Anticommuting sets for the Majorana–Hubbard model on a graph of six sites and nine bonds

The γᵢ are Hermitian, with γᵢγⱼ + γⱼγᵢ = 2δᵢⱼ, and act on 8 states, of both fermion parities. A string is a Hermitian product such as iγ₁γ₂, and squares to 1. Enclose the lowest eigenvalue E₀ of
  (a) H = iγ₁γ₂ + iγ₁γ₃ − 2iγ₁γ₄ + iγ₂γ₃ − 2iγ₂γ₄ − 2iγ₃γ₄ + iγ₄γ₅ + iγ₄γ₆ − 2iγ₅γ₆ − 2γ₁γ₂γ₃γ₄
  (b) H = −2iγ₁γ₂ + iγ₁γ₃ + iγ₁γ₄ − 2iγ₂γ₃ + iγ₂γ₄ + iγ₃γ₄ + iγ₄γ₅ + iγ₄γ₆ + iγ₅γ₆ − γ₁γ₂γ₃γ₄ + 2γ₁γ₂γ₄γ₆ + 2γ₂γ₃γ₄γ₆

Bounds are rounded outwards (lower ones down, upper ones up). Percentages come from the rounded numbers as printed.

(a) Giving each term its own lowest eigenvalue, E₀ ≥ −15. These terms anticommute:
  iγ₁γ₂ with iγ₁γ₃, iγ₁γ₄, iγ₂γ₃, iγ₂γ₄
  iγ₁γ₃ with iγ₁γ₄, iγ₂γ₃, iγ₃γ₄
  iγ₁γ₄ with iγ₂γ₄, iγ₃γ₄, iγ₄γ₅, iγ₄γ₆
  iγ₂γ₃ with iγ₂γ₄, iγ₃γ₄
  iγ₂γ₄ with iγ₃γ₄, iγ₄γ₅, iγ₄γ₆
  iγ₃γ₄ with iγ₄γ₅, iγ₄γ₆
  iγ₄γ₅ with iγ₄γ₆, iγ₅γ₆, γ₁γ₂γ₃γ₄
  iγ₄γ₆ with iγ₅γ₆, γ₁γ₂γ₃γ₄
A sum Σ aP of mutually anticommuting strings squares to Σ a², so it is at least −√(Σ a²). Splitting the terms into such groups,
  iγ₁γ₂ + iγ₁γ₃ + iγ₂γ₃ ≥ −√(1 + 1 + 1) = −√3
  −2iγ₁γ₄ − 2iγ₂γ₄ − 2iγ₃γ₄ + iγ₄γ₅ + iγ₄γ₆ ≥ −√(4 + 4 + 4 + 1 + 1) = −√14
  −2γ₁γ₂γ₃γ₄ − 2iγ₅γ₆ ≥ −4 (term by term)
and E₀ ≥ −4 − √3 − √14 ≥ −9.4738.

Putting a = ⟨P⟩ gives Σ⟨P⟩² ≤ 1 on any such set. These inequalities can be added with weights, even where the sets overlap. The weighted sets
  5 × {iγ₁γ₂, iγ₁γ₃, iγ₂γ₃}
  10 × {iγ₁γ₄, iγ₂γ₄, iγ₃γ₄, iγ₄γ₅, iγ₄γ₆}
  6 × {iγ₄γ₅, iγ₄γ₆, γ₁γ₂γ₃γ₄}
  6 × {iγ₄γ₅, iγ₄γ₆, iγ₅γ₆}
add up to 5⟨iγ₁γ₂⟩² + 5⟨iγ₁γ₃⟩² + 10⟨iγ₁γ₄⟩² + 5⟨iγ₂γ₃⟩² + 10⟨iγ₂γ₄⟩² + 10⟨iγ₃γ₄⟩² + 22⟨iγ₄γ₅⟩² + 22⟨iγ₄γ₆⟩² + 6⟨iγ₅γ₆⟩² + 6⟨γ₁γ₂γ₃γ₄⟩² ≤ 27. By Cauchy–Schwarz, with each squared coupling divided by its coefficient in that sum,
  ⟨H⟩² ≤ 27·(1/5 + 1/5 + 4/10 + 1/5 + 4/10 + 4/10 + 1/22 + 1/22 + 4/6 + 4/6) = 4788/55,
so E₀ ≥ −9.3304.

For an upper bound, start from the state with iγ₁γ₂ = −1, iγ₃γ₄ = iγ₅γ₆ = 1. With c = cos θ and s = sin θ, U = exp(iθG/2) has U†PU = cP + i·sPG if P anticommutes with G. Apply U in turn for
  G = iγ₂γ₄, c₁ = 21/29, s₁ = −20/29
  G = iγ₁γ₄, c₂ = 24/25, s₂ = 7/25
Only products of the fixed strings have nonzero means in the starting state, so ⟨iγ₁γ₂⟩ = −c₁c₂ = −504/725, ⟨iγ₁γ₃⟩ = ⟨iγ₂γ₄⟩ = c₁s₂ = 147/725, ⟨iγ₁γ₄⟩ = −s₁ = 20/29, ⟨iγ₂γ₃⟩ = s₁ = −20/29, ⟨iγ₃γ₄⟩ = c₁c₂ = 504/725, ⟨iγ₄γ₅⟩ = ⟨iγ₄γ₆⟩ = 0, ⟨iγ₅γ₆⟩ = ⟨γ₁γ₂γ₃γ₄⟩ = 1. This gives ⟨H⟩ = −504/725 + 147/725 − 2·(20/29) − 20/29 − 2·(147/725) − 2·(504/725) − 2 − 2 = −6059/725 ≤ −8.3572.

Hence −9.3304 ≤ E₀ ≤ −8.3572, a gap of 12% of the trial energy's depth below the spectrum's mean (at 0). Numerically (uncertified) E₀ ≈ −8.5027, so the lower bound has 85% of the slack. In the numerical ground state the sets have Σ⟨P⟩² ≈ 1.00, 1.00, 1.00, 1.00. Equality in the bound would need, among other things, ⟨iγ₁γ₃⟩ ≈ −0.58 and ⟨iγ₂γ₄⟩ ≈ 0.58, where that state has 0.22 and 0.22.

(b) Term by term, E₀ ≥ −16. These terms anticommute:
  iγ₁γ₂ with iγ₁γ₃, iγ₁γ₄, iγ₂γ₃, iγ₂γ₄, γ₂γ₃γ₄γ₆
  iγ₁γ₃ with iγ₁γ₄, iγ₂γ₃, iγ₃γ₄, γ₁γ₂γ₄γ₆, γ₂γ₃γ₄γ₆
  iγ₁γ₄ with iγ₂γ₄, iγ₃γ₄, iγ₄γ₅, iγ₄γ₆, γ₂γ₃γ₄γ₆
  iγ₂γ₃ with iγ₂γ₄, iγ₃γ₄, γ₁γ₂γ₄γ₆
  iγ₂γ₄ with iγ₃γ₄, iγ₄γ₅, iγ₄γ₆
  iγ₃γ₄ with iγ₄γ₅, iγ₄γ₆, γ₁γ₂γ₄γ₆
  iγ₄γ₅ with iγ₄γ₆, iγ₅γ₆, γ₁γ₂γ₃γ₄, γ₁γ₂γ₄γ₆, γ₂γ₃γ₄γ₆
  iγ₄γ₆ with iγ₅γ₆, γ₁γ₂γ₃γ₄
  iγ₅γ₆ with γ₁γ₂γ₄γ₆, γ₂γ₃γ₄γ₆
  γ₁γ₂γ₃γ₄ with γ₁γ₂γ₄γ₆, γ₂γ₃γ₄γ₆
  γ₁γ₂γ₄γ₆ with γ₂γ₃γ₄γ₆
Grouping the terms,
  −2iγ₁γ₂ + iγ₁γ₃ − 2iγ₂γ₃ ≥ −√(4 + 1 + 4) = −3
  iγ₁γ₄ + iγ₂γ₄ + iγ₃γ₄ + iγ₄γ₆ ≥ −√(1 + 1 + 1 + 1) = −2
  iγ₄γ₅ + 2γ₁γ₂γ₄γ₆ + 2γ₂γ₃γ₄γ₆ + iγ₅γ₆ ≥ −√(1 + 4 + 4 + 1) = −√10
  −γ₁γ₂γ₃γ₄ ≥ −1
and E₀ ≥ −6 − √10 ≥ −9.1623.

The weighted sets
  2 × {iγ₁γ₂, iγ₁γ₃, iγ₂γ₃}
  2 × {iγ₁γ₂, iγ₂γ₃, iγ₂γ₄}
  3 × {iγ₁γ₄, iγ₂γ₄, iγ₃γ₄, iγ₄γ₅, iγ₄γ₆}
  2 × {iγ₁γ₃, iγ₂γ₃, iγ₃γ₄, γ₁γ₂γ₄γ₆}
  2 × {iγ₁γ₂, iγ₁γ₃, iγ₁γ₄, γ₂γ₃γ₄γ₆}
  3 × {iγ₄γ₅, γ₁γ₂γ₃γ₄, γ₁γ₂γ₄γ₆, γ₂γ₃γ₄γ₆}
  3 × {iγ₄γ₅, iγ₅γ₆, γ₁γ₂γ₄γ₆, γ₂γ₃γ₄γ₆}
add up to 6⟨iγ₁γ₂⟩² + 6⟨iγ₁γ₃⟩² + 5⟨iγ₁γ₄⟩² + 6⟨iγ₂γ₃⟩² + 5⟨iγ₂γ₄⟩² + 5⟨iγ₃γ₄⟩² + 9⟨iγ₄γ₅⟩² + 3⟨iγ₄γ₆⟩² + 3⟨iγ₅γ₆⟩² + 3⟨γ₁γ₂γ₃γ₄⟩² + 8⟨γ₁γ₂γ₄γ₆⟩² + 8⟨γ₂γ₃γ₄γ₆⟩² ≤ 17. By Cauchy–Schwarz,
  ⟨H⟩² ≤ 17·(4/6 + 1/6 + 1/5 + 4/6 + 1/5 + 1/5 + 1/9 + 1/3 + 1/3 + 1/3 + 4/8 + 4/8) = 6443/90,
so E₀ ≥ −8.4611.

For an upper bound, start from the state with iγ₁γ₂ = 1, iγ₃γ₄ = iγ₅γ₆ = −1. Apply U in turn for
  G = iγ₂γ₄, c₁ = 21/29, s₁ = −20/29
  G = iγ₄γ₅, c₂ = 15/17, s₂ = 8/17
  G = iγ₁γ₄, c₃ = 4/5, s₃ = 3/5
Then ⟨iγ₁γ₂⟩ = c₁c₃ = 84/145, ⟨iγ₁γ₃⟩ = −c₁c₂s₃ = −189/493, ⟨iγ₁γ₄⟩ = s₁c₂ = −300/493, ⟨iγ₂γ₃⟩ = −s₁ = 20/29, ⟨iγ₂γ₄⟩ = −c₁s₃ = −63/145, ⟨iγ₃γ₄⟩ = −c₁c₂c₃ = −252/493, ⟨iγ₄γ₅⟩ = s₁s₂s₃ = −96/493, ⟨iγ₄γ₆⟩ = s₂c₃ = 32/85, ⟨iγ₅γ₆⟩ = −c₂ = −15/17, ⟨γ₁γ₂γ₃γ₄⟩ = c₂ = 15/17, ⟨γ₁γ₂γ₄γ₆⟩ = −c₁s₂ = −168/493, ⟨γ₂γ₃γ₄γ₆⟩ = s₁s₂c₃ = −128/493. This gives ⟨H⟩ = −2·(84/145) − 189/493 − 300/493 − 2·(20/29) − 63/145 − 252/493 − 96/493 + 32/85 − 15/17 − 15/17 + 2·(−168/493) + 2·(−128/493) ≤ −7.2592.

Hence −8.4611 ≤ E₀ ≤ −7.2592, a gap of 17% of the trial energy's depth below the spectrum's mean (at 0). Numerically E₀ ≈ −7.2898, so the lower bound has 97% of the slack. In the ground state the sets have Σ⟨P⟩² ≈ 0.93, 0.99, 1.00, 1.00, 0.89, 1.00, 1.00. Equality in the bound would need, among other things, ⟨iγ₄γ₆⟩ ≈ −0.67, ⟨γ₂γ₃γ₄γ₆⟩ ≈ −0.50 and ⟨γ₁γ₂γ₄γ₆⟩ ≈ −0.50, where that state has 0.37, −0.30 and −0.33.